Temple's inequality for a quadratic-plus-quartic potential in three dimensions

(a) A particle in three dimensions has H = −∇² + V with V = r⁴ + r²/4 (ħ²/2m = 1). E₀ is its lowest energy. Enclose E₀ from the mean and variance of H in simple states, with a proved bound on the next level.
(b) As in (a), with V = r⁴ + r²/2.

Bounds are rounded outwards (lower ones down, upper ones up), ρ is rounded down, and energy variances are rounded up. Gaps and percentages come from the rounded numbers as printed.

(a) The ground state has no node, so work among radial states. Here ∇²ψ = ψ″ + 2ψ′/r, with weight r².

Let E₁ be the next level in this sector. The harmonic potential V₀ = 4r² has levels eₙ = 2(4n + 3). Since
  V − V₀ + 225/64 = r⁴ − 15r²/4 + 225/64 = (r² − 15/8)² ≥ 0
min–max gives E₁ ≥ 14 − 225/64 = 671/64.

If E₁ ≥ ρ, then (H − E₀)(H − ρ) ≥ 0, so a state of mean energy η < ρ and variance σ² gives Temple's bounds η − σ²/(ρ − η) ≤ E₀ ≤ η. Take ρ = 31/3.

For ψ = φ = e^(−7r²/8), (H − 21/4)ψ = (r⁴ − 45r²/16)φ. Averaging over the normalized φ², ⟨rⁿ⁺²⟩/⟨rⁿ⟩ = 2(n + 3)/7, so ⟨r²⟩ = 6/7, ⟨r⁴⟩ = 60/49, ⟨r⁶⟩ = 120/49 and ⟨r⁸⟩ = 2160/343. Then
  (ψ, (H − 21/4)ψ) = ⟨r⁴ − 45r²/16⟩ = 60/49 − 135/56 = −465/392
  ‖(H − 21/4)ψ‖² = ⟨r⁸ − 45r⁶/8 + 2025r⁴/256⟩ = 2160/343 − 675/49 + 30375/3136 = 48465/21952
so η = 21/4 − 465/392 = 1593/392 and σ² = 48465/21952 − (465/392)² < 0.801. Thus E₀ ≥ 1593/392 − 0.801/(31/3 − 1593/392) > 3.9360.

For ψ = (1 + 2r²/3)φ with φ = e^(−5r²/4), (H − 4)ψ = (2r⁶/3 − 3r⁴ + 3r² − 1/2)φ. Averaging over the normalized φ², ⟨rⁿ⁺²⟩/⟨rⁿ⟩ = (n + 3)/5, so ⟨r²⟩ = 3/5, ⟨r⁴⟩ = 3/5, ⟨r⁶⟩ = 21/25, ⟨r⁸⟩ = 189/125, ⟨r¹⁰⟩ = 2079/625 and ⟨r¹²⟩ = 27027/3125. Then
  ‖ψ‖² = ⟨4r⁴/9 + 4r²/3 + 1⟩ = 4/15 + 4/5 + 1 = 31/15
  (ψ, (H − 4)ψ) = ⟨4r⁸/9 − 4r⁶/3 − r⁴ + 8r²/3 − 1/2⟩ = 84/125 − 28/25 − 3/5 + 8/5 − 1/2 = 13/250
  ‖(H − 4)ψ‖² = ⟨4r¹²/9 − 4r¹⁰ + 13r⁸ − 56r⁶/3 + 12r⁴ − 3r² + 1/4⟩ = 12012/3125 − 8316/625 + 2457/125 − 392/25 + 36/5 − 9/5 + 1/4 = 2053/12500
so η = 4 + (13/250)/(31/15) = 6239/1550 and σ² = (2053/12500)/(31/15) − (39/1550)² < 0.0789. Thus E₀ ≥ 6239/1550 − 0.0789/(31/3 − 6239/1550) > 4.0126.

So 4.0126 ≤ E₀ ≤ 4.0252, a gap of 0.31% of the zero-point energy. Numerically (uncertified) E₀ ≈ 4.02157. On the same scale the lower bounds 3.9360 and 4.0126 miss it by 2.1% and 0.22%, and the upper bounds 4.0638 and 4.0252 by 1.1% and 0.090%. Weinstein's η − σ, which is first order in σ, gives only E₀ ≥ 3.7442 for the last state.

(b) The harmonic potential V₀ = 4r² has levels eₙ = 2(4n + 3). Since
  V − V₀ + 25/8 = r⁴ − 7r²/2 + 25/8 = (r² − 7/4)² + 1/16 ≥ 0
min–max gives E₁ ≥ 14 − 25/8 = 87/8.

Take ρ = 87/8.

For ψ = φ = e^(−r²), (H − 6)ψ = (r⁴ − 7r²/2)φ. Averaging over the normalized φ², ⟨rⁿ⁺²⟩/⟨rⁿ⟩ = (n + 3)/4, so ⟨r²⟩ = 3/4, ⟨r⁴⟩ = 15/16, ⟨r⁶⟩ = 105/64 and ⟨r⁸⟩ = 945/256. Then
  (ψ, (H − 6)ψ) = ⟨r⁴ − 7r²/2⟩ = 15/16 − 21/8 = −27/16
  ‖(H − 6)ψ‖² = ⟨r⁸ − 7r⁶ + 49r⁴/4⟩ = 945/256 − 735/64 + 735/64 = 945/256
so η = 6 − 27/16 = 69/16 and σ² = 945/256 − (27/16)² = 27/32. Thus E₀ ≥ 69/16 − (27/32)/(87/8 − 69/16) = 2343/560 > 4.1839.

For ψ = (1 + 2r²/3)φ with φ = e^(−5r²/4), (H − 4)ψ = (2r⁶/3 − 17r⁴/6 + 13r²/4 − 1/2)φ. Averaging over the normalized φ², ⟨rⁿ⁺²⟩/⟨rⁿ⟩ = (n + 3)/5, so ⟨r²⟩ = 3/5, ⟨r⁴⟩ = 3/5, ⟨r⁶⟩ = 21/25, ⟨r⁸⟩ = 189/125, ⟨r¹⁰⟩ = 2079/625 and ⟨r¹²⟩ = 27027/3125. Then
  ‖ψ‖² = ⟨4r⁴/9 + 4r²/3 + 1⟩ = 4/15 + 4/5 + 1 = 31/15
  (ψ, (H − 4)ψ) = ⟨4r⁸/9 − 11r⁶/9 − 2r⁴/3 + 35r²/12 − 1/2⟩ = 84/125 − 77/75 − 2/5 + 7/4 − 1/2 = 743/1500
  ‖(H − 4)ψ‖² = ⟨4r¹²/9 − 34r¹⁰/9 + 445r⁸/36 − 229r⁶/12 + 643r⁴/48 − 13r²/4 + 1/4⟩ = 12012/3125 − 7854/625 + 1869/100 − 1603/100 + 643/80 − 39/20 + 1/4 = 13747/50000
so η = 4 + (743/1500)/(31/15) = 13143/3100 and σ² = (13747/50000)/(31/15) − (743/3100)² < 0.0756. Thus E₀ ≥ 13143/3100 − 0.0756/(87/8 − 13143/3100) > 4.2282.

So 4.2282 ≤ E₀ ≤ 4.2397, a gap of 0.27% of the zero-point energy. Numerically (uncertified) E₀ ≈ 4.23676. On the same scale the lower bounds 4.1839 and 4.2282 miss it by 1.2% and 0.20%, and the upper bounds 4.3125 and 4.2397 by 1.8% and 0.069%. Weinstein's η − σ, which is first order in σ, gives only E₀ ≥ 3.9647 for the last state.